Contact forces on a line: energy bounds for AAB, AAC and AABC with masses 1 : 1 : 6

Particles on a continuous line, at zero total momentum, have H = Σpᵢ²/2mᵢ − Σgᵢⱼ δ(xᵢ − xⱼ), with ħ = 1, masses m_A = 1, m_B = 1 and m_C = 6, and couplings g_AA = −1, g_AB = 4, g_AC = 4 and g_BC = 3. Like particles are bosons. Bound the bottom E of the spectrum of AAB, AAC and AABC, and test its stability.

Bounds given as decimals are rounded outwards (lower ones down, upper ones up), and decimal values of ε down. Percentages come from the printed numbers.

Pairs. If the kinetic energy is shared out as Σaᵢⱼpᵢⱼ², with pᵢⱼ conjugate to xᵢ − xⱼ, each attractive pair contributes at least −g²/4a. With μ the reduced mass, the naive a = 1/[2μ(N − 1)], for N particles, drops the pairs' overall motion, and Hall and Post's a = (mᵢ + mⱼ)/(2μΣm) does not. Their optimized version also mixes spectators' momenta into each pᵢⱼ (particles are numbered alphabetically). Percentages are gaps to the best upper bound, relative to its size.
For AAB, the attractive pairs AB get a = 1/2 and E ≥ 2 × (−8) = −16 (123%), or a = 2/3 and E ≥ 2 × (−6) = −12 (67%). With p₁₃ = (p₁ − p₃)/2 − (19/82)p₂, the shares can be a = 0.9325, rounded down, and E ≥ −8.580 (19%).
For AAC, the attractive pairs AC get a = 7/24 and E ≥ 2 × (−96/7) = −192/7 (127%), or a = 49/96 and E ≥ 2 × (−384/49) = −768/49 (30%). With p₁₃ = (p₁ − p₃)/2 − (161/376)p₂, the shares can be a = 0.5803, rounded down, and E ≥ −13.79 (14%).
For AABC, the attractive pairs AB, AC and BC get a = (1/3, 7/36, 7/36) and E ≥ 2 × (−12) + 2 × (−144/7) − 81/7 = −537/7 (123%), or a = (2/9, 49/108, 49/108) and E ≥ 2 × (−18) + 2 × (−432/49) − 243/49 = −2871/49 (70%). With p₁₃ = (p₁ − p₃)/2 − (37/366)p₂ − (4/183)p₄, p₁₄ = (p₁ − p₄)/2 − (47/126)p₂ − (65/252)p₃ and p₃₄ = (p₃ − p₄)/2 − (57/236)(p₁ + p₂), the shares can be a = (0.50931, 0.41457, 0.30187), rounded down, and E ≥ −42.46 (23%).

Orderings. Cut space into the orderings of the particles, and split each contact's g into shares y and y′ for the two orderings that meet there. In one ordering, give the particles numbers u that step up by y from left to right. Completing the squares |∂ᵢΨ + 2mᵢuᵢΨ|², with Σmu shifted to 0, absorbs those shares and leaves the energy ε = −2[Σmu² − (Σmu)²/Σm], so E ≥ min ε. One choice is y = g/2. Another is Barta's, 2mᵢuᵢ = −∂ᵢ ln ψ for ψ = exp(−Σκᵢⱼ|xᵢ − xⱼ|) with κ = μg, and then ε is ψ's local energy. Mirror images are counted together.
For AAB, κ = −1/2 (AA) and 2 (AB).
ordering | ε for y = g/2 | 2mu from ψ | its ε
AAB | −13/3 | −3/2, −5/2, 4 | −49/4
ABA | −16 | −3/2, 0, 3/2 | −9/4
Halving is limited by ABA, where u = (0, 2, 4) and E ≥ −2[20 − 6²/3] = −16 (123%). Barta's choice is limited by AAB, and gives E ≥ −49/4 (70%).
For AAC, κ = −1/2 (AA) and 24/7 (AC).
ordering | ε for y = g/2 | 2mu from ψ | its ε
AAC | −151/16 | −41/14, −55/14, 48/7 | −15.93
ACA | −16 | −41/14, 0, 41/14 | −8.58
Halving is limited by ACA, where u = (0, 2, 4) and E ≥ −2[40 − 16²/8] = −16 (32%). Barta's choice is limited by AAC, and gives E ≥ −15.93 (32%).
For AABC, κ = −1/2 (AA), 2 (AB), 24/7 (AC) and 18/7 (BC).
ordering | ε for y = g/2 | 2mu from ψ | its ε
AABC | −295/9 | −69/14, −83/14, 10/7, 66/7 | −38.15
AACB | −145/9 | −69/14, −83/14, 30/7, 46/7 | −52.85
ABAC | −80 | −69/14, −18/7, −27/14, 66/7 | −24.72
ABCA | −35 | −69/14, −18/7, 18/7, 69/14 | −28.15
ACAB | −400/9 | −69/14, −18/7, 13/14, 46/7 | −34.72
BAAC | −235/9 | −46/7, −13/14, −27/14, 66/7 | −31.30
Halving is limited by ABAC, where u = (0, 2, 4, 6) and E ≥ −2[236 − 42²/9] = −80 (132%). Barta's choice is limited by AACB, and gives E ≥ −52.85 (53%).

Best shares. Maximizing min ε, with y + y′ ≥ g at each contact, is a convex problem, whose solution is rounded here. The last column compares its multipliers with the orderings' probabilities in the best one-term trial state, each rounded so that they add up to 1. For AAB:
ordering | y | ε | probability
AAB | −0.5, 2.61 | −7.677 | 0.638 / 0.526
ABA | 1.39, 1.39 | −7.729 | 0.362 / 0.474
So E ≥ −7.729, and with six decimals in y, E ≥ −7.696 (7.1%, 0.05 s).
For AAC:
ordering | y | ε | probability
AAC | −0.5, 2.25 | −12.25 | 0.538 / 0.484
ACA | 1.75, 1.75 | −12.25 | 0.462 / 0.516
So E ≥ −12.25 (1.2%, 0.01 s).
For AABC:
ordering | y | ε | probability
AABC | −0.5, 2.95, 0.69 | −34.78 | 0.109 / 0.107
AACB | −0.5, 2.78, 2.31 | −34.85 | 0.207 / 0.172
ABAC | 1.2, 1.05, 1.63 | −34.89 | 0.117 / 0.134
ABCA | 1.69, 1.5, 2.37 | −34.89 | 0.244 / 0.261
ACAB | 2.06, 1.22, 2.31 | −34.78 | 0.221 / 0.215
BAAC | 2.8, −0.5, 1.94 | −34.73 | 0.102 / 0.111
So E ≥ −34.89, and with six decimals in y, E ≥ −34.83 (1.0%, 0.03 s).

Upper bounds. The state exp(−Σ c × gap between neighbours) is continuous if each rate c depends only on the two groups that the gap separates, and an ordering then has weight Π1/c, as does its mirror image.
For AAB, ψ has c = 3/2 (A|AB) and 4 (B|AA), and the weighted mean of its ε gives E ≤ −183/28. Rates (2, 3.6) give −7.073, and a sum of six such terms gives −7.186 (0.3 s).
For AAC, ψ has c = 41/14 (A|AC) and 48/7 (C|AA), and the weighted mean of its unrounded ε gives E ≤ −11.96. Rates (3.1, 6.6) give −12.06, and a sum of six such terms gives −12.10 (0.2 s).
For AABC, ψ has c = 69/14 (A|ABC), 46/7 (B|AAC), 66/7 (C|AAB), 76/7 (AA|BC) and 15/2 (AB|AC), and the weighted mean of its unrounded ε gives E ≤ −34.00. Rates (5.1, 6.2, 9.9, 10, 8) give −34.30, and a sum of six such terms gives −34.47 (5.4 s).

Result. The same method bounds the fragments, whose energies are the break-up thresholds. For AAB, −7.696 ≤ E ≤ −7.186. The thresholds obey E(AB) ≥ −4 and E(AA) ≥ 0, so AAB is stable by at least 3.1. For AAC, −12.25 ≤ E ≤ −12.10. The thresholds obey E(AC) ≥ −48/7 and E(AA) ≥ 0, so AAC is stable by at least 5.2. For AABC, −34.83 ≤ E ≤ −34.47. The thresholds obey E(ABC) ≥ −19.80, E(AAC) ≥ −12.25, E(AC) + E(AB) ≥ −10.86 and E(AAB) ≥ −7.70, and the rest are no lower than the last, so AABC is stable by at least 14.